The equation of state of the Hubbard model with correlated hopping on the diamond chain with flux π

Spin-½ electrons move on an infinite one-dimensional lattice with sites A, B and C in each cell. Each cell's bonds, with the far end's cell offset in brackets, are of four types:
  α: A–B, with t = 1, κ = −0.5
  β: A–C, with t = 1, κ = −0.5
  γ: B–A(1), with t = 1, κ = −0.5
  δ: C–A(1), with t = −1, κ = 0.5
Coordination numbers are 4 for A, and 2 for B and C.

  H = Σ_bonds [−t T_ij + κ(X_ij + X_ji)] + Σ_sites U d_i,

with T_ij = Σ_σ (c†_iσ c_jσ + h.c.), n_i = n_i↑ + n_i↓, d_i = n_i↑ n_i↓ and X_ij = Σ_σ (c†_iσ c_jσ + h.c.) n_i,−σ. Here U = 5. Let e(n) be the ground-state energy per site at n electrons per site. What do bounds on it prove about the chemical potential, the charge gap at n = 4/3 and phase separation?

Bounds are rounded outwards (lower ones down, upper ones up), the lines' intercepts down and trial values Φ up; a tiny safety margin can shift even round values. Percentages come from the printed numbers.

Lower bounds come from Anderson's argument. In a symmetry-averaged state equivalent terms have equal means, so one cell of H − μ Σ n_i has the same mean as any cluster operator h with the same total coefficient for each type of term. That mean is at least the lowest level of h over all particle numbers. The coefficients are optimized on the sites A0 B0 C0 A1, and then on A0 B0 C0 A1 B1 C1 A2, there with T_ij and S_i·S_j allowed on further pairs (S_i the spin at i), in 2 s a point. Sites are named by position, so B1 is site B of cell 1. Upper bounds are from matrix-product states of bond dimension up to 56. The gap between the two is given relative to the energy that the upper bound gains over uncorrelated sites, filled at random so as to minimize just the on-site terms.

At n = 4/3, with sites numbered from 1 as listed, the coefficients on four sites, at μ = 5.314, round to
  h = −T_12 − T_13 − T_24 + T_34 − 0.5 X_12 − 0.5 X_21 − 0.5 X_13 − 0.5 X_31 − 0.5 X_24 − 0.5 X_42 + 0.5 X_34 + 0.5 X_43 + 2.5 d_1 + 2.5 d_4 + 5 d_2 + 5 d_3 − 2.657 n_1 − 2.657 n_4 − 5.314 n_2 − 5.314 n_3.
With 0, 1, 2, … electrons the lowest levels are about 0.00, −5.93, −11.96, −16.70, −21.53, −22.072, −22.072, −19.48, −16.88. The proved minimum gives e ≥ [−22.0724 + 5.314 × 4]/3 ≥ −0.2722.

The table's other lower bounds, including all those on 7 sites, come from separate certificates that are not shown. Unless stated otherwise, what follows uses the better lower bound in each row. Each certificate holds at every density, as a line of slope μ below e(n).
n | lower bound, 4 sites | lower bound, 7 sites | upper bound | uncorrelated sites | gap | the better bound's line
1/6 | −0.3334 | −0.3334 | −0.3333 | 0 | 0.030% | −0.0001 − 2n
1/3 | −0.6667 | −0.6667 | −0.6666 | 0 | 0.015% | −0.0001 − 2n
2/3 | −1.3266 | −1.3189 | −1.3184 | 0 | 0.038% | −0.3243 − 1.492n
1 | −1.7926 | −1.1772 | −1.1617 | 0 | 1.3% | −2.6102 + 1.433n
4/3 | −0.2722 | −0.1523 | −0.1372 | 1.6667 | 0.84% | −7.2097 + 5.293n
5/3 | 1.9999 | 1.9999 | 2.0001 | 3.3333 | 0.015% | −13.0001 + 9n
11/6 | 3.4999 | 3.4999 | 3.5001 | 4.1667 | 0.030% | −13.0001 + 9n
Exactly, e(0) = 0 and e(2) = 5.

Since e is convex, its slopes on either side of n lie between those of any chords to a lower and a higher density. The best chords give:
  n = 1/6: μ ≥ (−0.3334 − 0)/(1/6) ≥ −2.01 and μ ≤ (−0.6666 + 0.3334)/(1/6) ≤ −1.99
  n = 1/3: μ ≥ (−0.6667 − 0)/(1/3) ≥ −2.01 and μ ≤ (−1.3184 + 0.6667)/(1/3) ≤ −1.95
  n = 2/3: μ ≥ (−1.3189 + 0.6666)/(1/3) ≥ −1.96 and μ ≤ (−1.1617 + 1.3189)/(1/3) ≤ 0.48
  n = 1: μ ≥ (−1.1772 + 1.3184)/(1/3) ≥ 0.42 and μ ≤ (−0.1372 + 1.1772)/(1/3) ≤ 3.12
  n = 4/3: μ ≥ (−0.1523 + 1.1617)/(1/3) ≥ 3.02 and μ ≤ (2.0001 + 0.1523)/(1/3) ≤ 6.46
  n = 5/3: μ ≥ (1.9999 + 0.1372)/(1/3) ≥ 6.41 and μ ≤ (5 − 1.9999)/(1/3) ≤ 9.01
  n = 11/6: μ ≥ (3.4999 − 2.0001)/(1/6) ≥ 8.99 and μ ≤ (5 − 3.4999)/(1/6) ≤ 9.01
The charge gap at n = 4/3, the jump of the slope, is at most 6.46 − 3.02 = 3.44. Chords cannot show that it is positive.

If two densities coexist, e is linear between them. That rules out these pairs, and any that enclose them:
  1/6 and 2/3: mixed with weights 2/3 and 1/3, they have energy at least −0.6619, but e(1/3) ≤ −0.6666;
  1/3 and 1: mixed with weights 1/2 and 1/2, they have energy at least −0.9220, but e(2/3) ≤ −1.3184;
  2/3 and 4/3: mixed with weights 1/2 and 1/2, they have energy at least −0.7356, but e(1) ≤ −1.1617;
  1 and 5/3: mixed with weights 1/2 and 1/2, they have energy at least 0.4113, but e(4/3) ≤ −0.1372;
  4/3 and 11/6: mixed with weights 1/3 and 2/3, they have energy at least 2.2825, but e(5/3) ≤ 2.0001.

At a given μ the density minimizes e − μn. A line a + sn and a trial value Φ of e − μn then require a + (s − μ)n ≤ Φ.
  At μ = 0 the state with n = 2/3 reaches −1.3184, so n ≥ (−1.3184 + 0.3243)/(−1.492) ≥ 0.66 and n ≤ (−1.3184 + 2.6102)/1.433 ≤ 0.91.
  At μ = 2.5 the state with n = 1 reaches −3.6617, so n ≥ (−3.6617 + 2.6102)/(1.433 − 2.5) ≥ 0.98 and n ≤ (−3.6617 + 7.2097)/(5.293 − 2.5) ≤ 1.28.
  At μ = 4.5 the state with n = 4/3 reaches −6.1372, so n ≥ (−6.1372 + 2.6102)/(1.433 − 4.5) ≥ 1.14 and n ≤ (−6.1372 + 7.2097)/(5.293 − 4.5) ≤ 1.36.
  At μ = 7 the state with n = 5/3 reaches −9.6665, so n ≥ (−9.6665 + 7.2097)/(5.293 − 7) ≥ 1.43 and n ≤ (−9.6665 + 13.0001)/(9 − 7) ≤ 1.67.